Error bounds on the electron repulsion of krypton difluoride

Krypton difluoride, KrF₂, is linear, in the order F–Kr–F along z. It has F–Kr = 1.91 Å. Ĥ is the Coulomb Hamiltonian of 10 electrons (44 more are frozen) in 10 orbitals: 2πg⁴ 4πu⁴ 8σg² of Hartree–Fock (RHF) in cc-pVDZ, and the span of their 5 most occupied MP2 natural virtuals. Its rounded integrals define a finite-basis problem, not the continuum one. Energies are in mEh, with totals counted from E(RHF) = −2950.573 Eh. The Fock levels are 2πg −632 (100% on F), 4πu −571 (60% on F), 8σg −515 (97% on F), 6σu 96, 3πg 1189 and 5πu 1432. Percentages are uncertified weights of orbitals on sets of like atoms and, below, of vectors in excitations i → a of the RHF determinant (only the largest are listed).

ψ is the lowest of 2584 ¹Ag states (in D₂h), and A is the electron repulsion, Σ1/r_ij over pairs of the 10 active electrons (in Eh). Operators are projected on these states. Enclose ⟨A⟩ in ψ from the means E, a and standard deviations σ, Δ of Ĥ, A in trial states φ: configuration interaction truncated by excitation rank. A sharp floor under the second level may be used. Bounds are rounded outwards. Widths are taken from the printed bounds; other table entries, intermediate steps and diagnostics use unrounded values.

As an exception, ratios quoted in the text come from the printed numbers. Bounds on sin θ and the margin after ± are rounded up, and the worst-case cos θ down.

On the ¹Ag states, verified factorizations give A₋ = 13 ≤ A ≤ A₊ = 25.5. The determinant's Δ² = 1.85² is 53% 2πg → 3πg and 38% 4πu → 5πu, and its σ² = 555² is 26% 2πg 4πu → 3πg 5πu, 16% 2πg 8σg → 6σu 5πu and 16% 4πu 8σg → 6σu 3πg. The second ¹Ag level (71% 4πu² → 6σu²), rounded down, is β = 430. A verified Cholesky factorization of Ĥ − β plus a rank-one term proves that only ψ lies below it (this step needs the whole matrix, and is not timed below).

Write ψ = φ cos θ + χ sin θ, with χ ⊥ φ. Any admixture of levels above β adds to the spread of φ's energy, so (Temple, Eckart) tan θ ≤ σ/(β − E), which for CISD is 158.1/(430 + 111.0): at worst, sin θ = 0.2806 and cos θ = 0.9598. If B ⪰ 0 has mean b in φ, Cauchy–Schwarz gives ⟨B⟩ ≥ ⟨ψ|B|φ⟩²/b ≥ (b cos θ − Δ sin θ)²/b for a positive bracket (Weinhold). Here a = 17.44 and Δ = 1.668. For B = A − 13 the bracket is 4.44×0.9598 − 1.668×0.2806 = 3.79, so ⟨A⟩ ≥ 13 + 3.79²/4.44 ≈ 16.2. For B = 25.5 − A the bracket is 8.06×0.9598 − 1.668×0.2806 = 7.27, so ⟨A⟩ ≤ 25.5 − 7.27²/8.06 ≈ 19.0. Without Δ, the bound a ± (A₊ − A₋) sin θ = 17.44 ± 3.51 is 2.5 times as wide.

The same steps for each trial state, with the milliseconds taken to find it, give:
φ | dimension | ms | E | σ | a | Δ | sin θ ≤ | lower | upper
RHF | 1 | <0.1 | 0.0 | 555 | 17.65 | 1.85 | 0.791 | 13.4 | 24.1
CISD | 62 | 0.4 | −111.0 | 158 | 17.44 | 1.67 | 0.281 | 16.2 | 19.0
CISDT | 282 | 4 | −111.2 | 156 | 17.45 | 1.66 | 0.277 | 16.2 | 19.0
CISDTQ | 900 | 67 | −116.2 | 24.7 | 17.43 | 1.66 | 0.0453 | 17.27 | 17.60
CISDTQ5 | 1684 | 400 | −116.3 | 22.9 | 17.43 | 1.66 | 0.0419 | 17.28 | 17.59
CISDTQ56 | 2302 | 1300 | −116.3 | 2.18 | 17.432 | 1.66 | 0.00399 | 17.418 | 17.446

The RHF value, 17.6512, is first excluded by CISDTQ, and CISDTQ56 proves that correlation in this space lowers ⟨A⟩ by 0.205 to 0.234 Eh. The width at CISDTQ56 is 13% of 0.219, the distance from RHF's 17.651 to the uncertified true 17.432.

Diagonalization (uncertified) gives E₀ = −116.32 and ⟨A⟩ = 17.4318, and locates the slack. For some of the trial states, the table compares the bound on sin θ that an exact E₀ would allow with the true value, and then shows what the error χ is made of and how much it changes ⟨A⟩:
φ | E − E₀ | Eckart's √((E − E₀)/(β − E₀)) | true sin θ | χ | unsigned cosine of χ and (A − a)φ | linear term, sin 2θ ⟨χ, Aφ⟩ | ⟨A⟩ − a
CISD | 5.3 | 0.099 | 0.037 | 82% quadruples | 0.085 | −0.010 | −0.011
CISDT | 5.1 | 0.097 | 0.036 | 87% quadruples | 0.16 | −0.019 | −0.019
CISDTQ | 0.084 | 0.013 | 0.0035 | 77% 6-fold excitations | 0.00098 | 1.1×10⁻⁵ | 5.6×10⁻⁶
CISDTQ5 | 0.069 | 0.012 | 0.0031 | 97% 6-fold excitations | 0.039 | −0.00040 | −0.00040
CISDTQ56 | 0.00048 | 0.00094 | 0.00022 | 74% 8-fold excitations | 0.00068 | −5.0×10⁻⁷ | −5.3×10⁻⁷

At CISDT, the bound on sin θ is 7.7 times the truth: it allows for an error only 546 above E₀, while the root-mean-square excitation is 4370. For CISDT, (A − a)φ is 87% singles and χ mainly quadruples, and taking the two as parallel overstates the linear term 6.2-fold.

With CISDTQ56's sin θ ≤ 0.00399, other observables are bounded too:
observable | range | RHF | a | Δ | lower | upper
spatial extent, Σr² over the 10 active electrons, about the centre of nuclear charge (in a₀²) | [109.8, 151.6] | 126.968 | 126.618 | 2.74 | 126.596 | 126.641
inverse-distance sum at F, Σ1/r over the active electrons, with r measured from the F nucleus, averaged over the 2 such atoms (in a₀⁻¹) | [3.91, 8.25] | 6.12 | 6.116 | 0.668 | 6.110 | 6.122

Varying F–Kr, with new orbitals, CISDTQ56 gives:
F–Kr | β − E | σ | sin θ ≤ | range | a | Δ | lower | upper
1.70 Å | 934 | 1.54 | 0.00166 | [13.9, 24.5] | 17.6665 | 1.44 | 17.6617 | 17.6713
1.91 Å | 546 | 2.18 | 0.00399 | [13, 25.5] | 17.432 | 1.66 | 17.418 | 17.446
2.20 Å | 219 | 3.67 | 0.0168 | [12.2, 26.9] | 17.28 | 1.86 | 17.21 | 17.35

So ⟨A⟩ falls at each step from 1.70 Å to 2.20 Å.